Band bottom of a rectangular array of antidots with plane group p2gg

A particle in the infinite continuum has H = −∇²/(4π²) + V. The cell is spanned by perpendicular vectors of lengths 1 and 1.25. With centres in fractional coordinates, V = 5 in discs of radius 0.17 centred at (0.2, 0.2), (0.3, 0.7), (0.7, 0.3) and (0.8, 0.8); and V = 0 elsewhere. Bound its least energy E₀.

Bounds are rounded outwards (lower ones down, upper ones up), and each term in a sum's upper bound is rounded up. Percentage widths come from the printed numbers.

The discs fill f = 4×π×0.17²/1.25 ≈ 0.290534 of the cell. So ⟨V⟩ ≈ 1.45267, its variance is σ² ≈ 5.153, and 0 ≤ E₀ ≤ 1.453. Wave vectors are listed in the reciprocal basis, so exp(2πi G·r) is periodic for integers G = (h, j), and |G|² = h² + 0.64j². The ground state is periodic, and every wave but the constant has kinetic energy t = |G|² ≥ 0.64. Temple's bound fails, since 0.64 doesn't exceed ⟨V⟩. Capping all those t at 0.64 lowers H to 0.64 + V minus 0.64 times the projector on the constant. So E is a lower bound if 0.64 + V − E is positive, with harmonic mean at least 0.64. At E = 0.169 that mean is 1/(0.290534/5.471 + 0.709466/0.471) ≈ 0.6413.

The Fourier coefficients are V(G) = V f F S, where F = 2J₁(x)/x at x = 2π|G| × radius, and S is the mean of exp(−2πi G·r) over the centres. Let w sum |V(G)|² over a set of equivalent G, so that by Parseval the w total σ². Among the first shells, it vanishes for (0, 1), (1, 0) and (0, 3). Off the constant, H ≥ t, so by the Schur complement any E below 0.64 with Σ w/(t − E) ≤ ⟨V⟩ − E is a lower bound. Try E = 0.086, with F and w calculated from unrounded values:

G | count | t | x | F | S | w | w/(t − 0.086) ≤
(1, 1) | 4 | 1.64 | 1.37 | 0.784 | 0.095 | 0.0473 | 0.0305
(0, 2) | 2 | 2.56 | 1.71 | 0.677 | −0.809 | 1.265 | 0.5114
(1, 2) | 4 | 3.56 | 2.02 | 0.571 | −0.559 | 0.8609 | 0.2479
(2, 0) | 2 | 4 | 2.14 | 0.528 | −0.809 | 0.7709 | 0.1970
(2, 1) | 4 | 4.64 | 2.30 | 0.469 | −0.559 | 0.5806 | 0.1275

The remaining 1.6283, or 32% of σ², has t ≥ 6.56 and adds at most 0.2516. The total, 1.3659, is under ⟨V⟩ − E ≥ 1.3666, so E₀ ≥ 0.086, which is worse than 0.169.

Now keep all waves below t = Λ, and write [g] for a function's matrix in them. Schur's bound subtracts ([V²] − [V]²)/(Λ − E) from [V]. Capping the kinetic energy at Λ replaces [V] by [1/(Λ + V − E)]⁻¹ − Λ + E, since a positive g is at least [1/g]⁻¹. Either way, E is a lower bound if t plus that matrix has no eigenvalue below E.

waves | Λ | Ritz (upper) | Schur | capped | width/(⟨V⟩ − E₀) | time
1 | 0.640 | 1.46 | −1.26 | 0.16 | 183% | 4 ms
9 | 2.56 | 1.16 | −0.33 | 0.52 | 90% | 5 ms
23 | 6.56 | 0.770 | 0.633 | 0.680 | 13% | 6 ms
71 | 18.6 | 0.755 | 0.721 | 0.725 | 4.2% | 12 ms
199 | 51.6 | 0.7457 | 0.7387 | 0.7390 | 0.94% | 46 ms
603 | 153 | 0.7435 | 0.7422 | 0.7422 | 0.18% | 0.6 s

So 0.7422 ≤ E₀ ≤ 0.7435. From 71 waves on, the width falls about as Λ^−1.5. The Ritz state has kinetic energy 0.38, and 7.2% of its weight in the discs, which fill 29%.

Second-order perturbation theory has Σw/t ≈ 0.0288 + 0.4941 + 0.2418 + 0.1927 + 0.1251, plus at most 0.2483. Its energy, in [0.121, 0.371], is provably too low.

At other strengths:

V scaled by | ⟨V⟩ | capped, one wave | E₀ from 199 waves
−1 | −1.453 | −4.564 | [−2.798, −2.783]
0.25 | 0.363 | 0.132 | [0.2979, 0.2987]
1 | 1.453 | 0.169 | [0.7390, 0.7457]
4 | 5.811 | 0.181 | [1.157, 1.193]